Relaxation rate of the East model with a softened constraint

In equilibrium the sites of an infinite chain independently hold 0 or 1, with probabilities 1/2 and 1/2. Site i is redrawn at rate 1 if site i + 1 is 1, and at rate 1/10 otherwise. Bound the generator's gap Δ.

All bounds are rounded outwards (lower ones down, upper ones up). The percentage width comes from the printed bounds, as does the percentage after “at least”, which is rounded down.

Minus the generator is H = Σhᵢ, where hᵢ = g(1 − average over site i), and the rate g depends on the context, which is written with a dot for that site. Comparison with independent sites gives Δ ≥ 1/10.

On 2 free sites (in parentheses) between fixed ones, the nonzero blocks of H are
(00,01,10,11)0: [[2,−1,−1,0], [−1,11,0,−10], [−1,0,2,−1], [0,−10,−1,11]]/20, characteristic polynomial x(10x − 1)(200x² − 240x + 31), eigenvalues 0, 1/10, (12 − √82)/20, (12 + √82)/20
(00,01,10,11)1: [[11,−10,−1,0], [−10,20,0,−10], [−1,0,11,−10], [0,−10,−10,20]]/20, characteristic polynomial x(x − 1)(20x² − 42x + 13), eigenvalues 0, (21 − √181)/20, 1, (21 + √181)/20

On 3 free sites, the nonzero blocks of H are
(000,001,010,011,100,101,110,111)0: [[3,−1,−1,0,−1,0,0,0], [−1,12,0,−10,0,−1,0,0], [−1,0,12,−1,0,0,−10,0], [0,−10,−1,21,0,0,0,−10], [−1,0,0,0,3,−1,−1,0], [0,−1,0,0,−1,12,0,−10], [0,0,−10,0,−1,0,12,−1], [0,0,0,−10,0,−10,−1,21]]/20, characteristic polynomial x(10x − 1)(10x − 11)(200x² − 240x + 31)(2000x³ − 4800x² + 2380x − 291), eigenvalues 0, 1/10, (12 − √82)/20, 0.188, 0.436, …
(000,001,010,011,100,101,110,111)1: [[12,−10,−1,0,−1,0,0,0], [−10,21,0,−10,0,−1,0,0], [−1,0,21,−10,0,0,−10,0], [0,−10,−10,30,0,0,0,−10], [−1,0,0,0,12,−10,−1,0], [0,−1,0,0,−10,21,0,−10], [0,0,−10,0,−1,0,21,−10], [0,0,0,−10,0,−10,−10,30]]/20, characteristic polynomial x(x − 1)(10x − 11)(20x² − 42x + 13)(200x³ − 840x² + 931x − 192), eigenvalues 0, 0.266, (21 − √181)/20, 1, 11/10, …

A short certificate, checked exactly, is M = 0.55{h₁,h₂} + 0.45{h₂,h₃} + {h₁,h₃} + ΣᵢΣ_P aᵢ(P) g(P) Pᵢ ≥ 0, where h = Σg(P) P, with one projector P for each context:
context | g | a₁, a₂, a₃ | g − Σa
·0 | 1/10 | −0.05, −0.03, 0.01 | 0.17
·1 | 1 | 0.27, 0.45, 0.11 | 0.17
The anticommutators have total weight 1 at each distance up to 2, as in H², and farther terms commute and have products ≥ 0. So the translates of M add up to at most H² − 0.17H, and Δ ≥ 0.17.

Upper bounds. A test function Σₓe^(ikx)uₓ gives Δ ≤ f/S, its Dirichlet form over its variance, per site. Below, [w] is 1 where the string w occurs and 0 elsewhere. For u = [000] at k = 0, f sums probability × rate × |change|² over one direction of each move that contributes: 00(1→0)00 1/32 × 1/20 × 9; 00(1→0)01 1/32 × 1/20 × 4; 00(1→0)1 1/16 × 1/2 × 1; 10(1→0)00 1/32 × 1/20 × 4; 10(1→0)01 1/32 × 1/20 × 1; 1(1→0)00 1/16 × 1/20 × 1. S is the Fourier sum of the covariances at all distances. The best few distinct bounds from each length of string, with k the best multiple of π/2 or π/3 for each u:
u | mean | covariance at distance 0, 1, … | k | S | f | Δ ≤
[0] | 1/2 | 1/4 | 0 | 1/4 | 11/80 | 11/20
[00] | 1/4 | 3/16, 1/16 | 0 | 5/16 | 3/32 | 3/10
[01] | 1/4 | 3/16, −1/16 | π | 5/16 | 51/160 | 51/50
[000] | 1/8 | 7/64, 3/64, 1/64 | 0 | 15/64 | 1/16 | 4/15
[100] | 1/8 | 7/64, −1/64, −1/64 | π/2 | 9/64 | 1/20 | 16/45
[0000] | 1/16 | 15/256, 7/256, 3/256, 1/256 | 0 | 37/256 | 51/1280 | 51/185
[00000] | 1/32 | 31/1024, 15/1024, 7/1024, 3/1024, … | 0 | 83/1024 | 25/1024 | 25/83
[000000] | 1/64 | 63/4096, 31/4096, 15/4096, 7/4096, … | 0 | 177/4096 | 297/20480 | 99/295
Optimizing u on 2, 3, 7, 9 sites (2, 4, 64, 256 parameters, 0.5 s) gives Δ ≤ 0.298, 0.251, 0.234290, 0.234274.

Lower bounds. Let εₘ be the least nonzero level of m consecutive terms with the worst fixed boundary. Terms more than 1 apart commute, so their products are ≥ 0, and ‖h‖ ≤ 1. Squaring the block and adding its translates, as Knabe did, then gives Δ ≥ (mεₘ − 1)/(m − 1), which no length below makes positive. Gosset and Mozgunov's weights j(m + 1 − j) on the terms give (275/288)(ε₉ − 3/55) at m = 9. More flexibly, a semidefinite program makes Σᵢⱼhᵢhⱼ/(m − |i − j|) − γΣhᵢ/m + Y⊗1 − 1⊗Y ≥ 0 on the block, where Y acts on the excited states of m − 1 terms, within each class of strings that they connect. Over all translates Y cancels and only distant products are missing, so H² ≥ γH and Δ ≥ γ.
m | largest matrix | εₘ ≥ | that boundary | Gosset–Mozgunov | unknowns in Y | γ | seconds
2 | 4 | 1/10 | …0 | none | 2 | fails (≈ −0.0092) | 0.01
3 | 8 | 1/10 | …0 | none | 12 | 0.200 | 0.02
4 | 16 | 1/10 | …0 | none | 56 | 0.2274 | 0.03
5 | 32 | 1/10 | …0 | none | 240 | 0.2328 | 0.06
6 | 64 | 1/10 | …0 | none | 992 | 0.23409 | 0.5
7 | 128 | 0.099999 | …0 | 0.0166 | 4032 | 0.234254 | 13
8 | 256 | 0.099999 | …0 | 0.0324 | – | not run | 0.09
9 | 512 | 0.099999 | …0 | 0.0434 | – | not run | 0.6

What mattered at m = 6. Each version of that inequality is limited by a worst block state (uncertified), whose products at distance 0, 1, … add up to about the best γ, in units of its energy. With Y = 0 it has ≈0, ≈0, ≈0, ≈0, ≈0, 100% of its energy on successive terms, whereas Y forces equal shares.
version | % of its energy in the leading contexts | products by distance | γ
Y = 0 | ·0: 100 | 0.1000, ≈0, ≈0, ≈0, ≈0, ≈0 | 0.0999
no products beyond distance 1 | ·0: 78, ·1: 22 | 0.297, −0.150 | 0.147
full | ·0: 63, ·1: 37 | 0.437, −0.259, 0.046, 0.009, 0.002, 0.0003 | 0.23409

So 0.234254 ≤ Δ ≤ 0.234274, a width of 0.0085% of the upper bound. The level ε₉ ≤ 0.100001, with ≈0, ≈0, ≈0, ≈0, ≈0, ≈0, ≈0, ≈0, 100% of its energy on successive terms, lies at least 57% below Δ: the ends put it inside the bulk gap.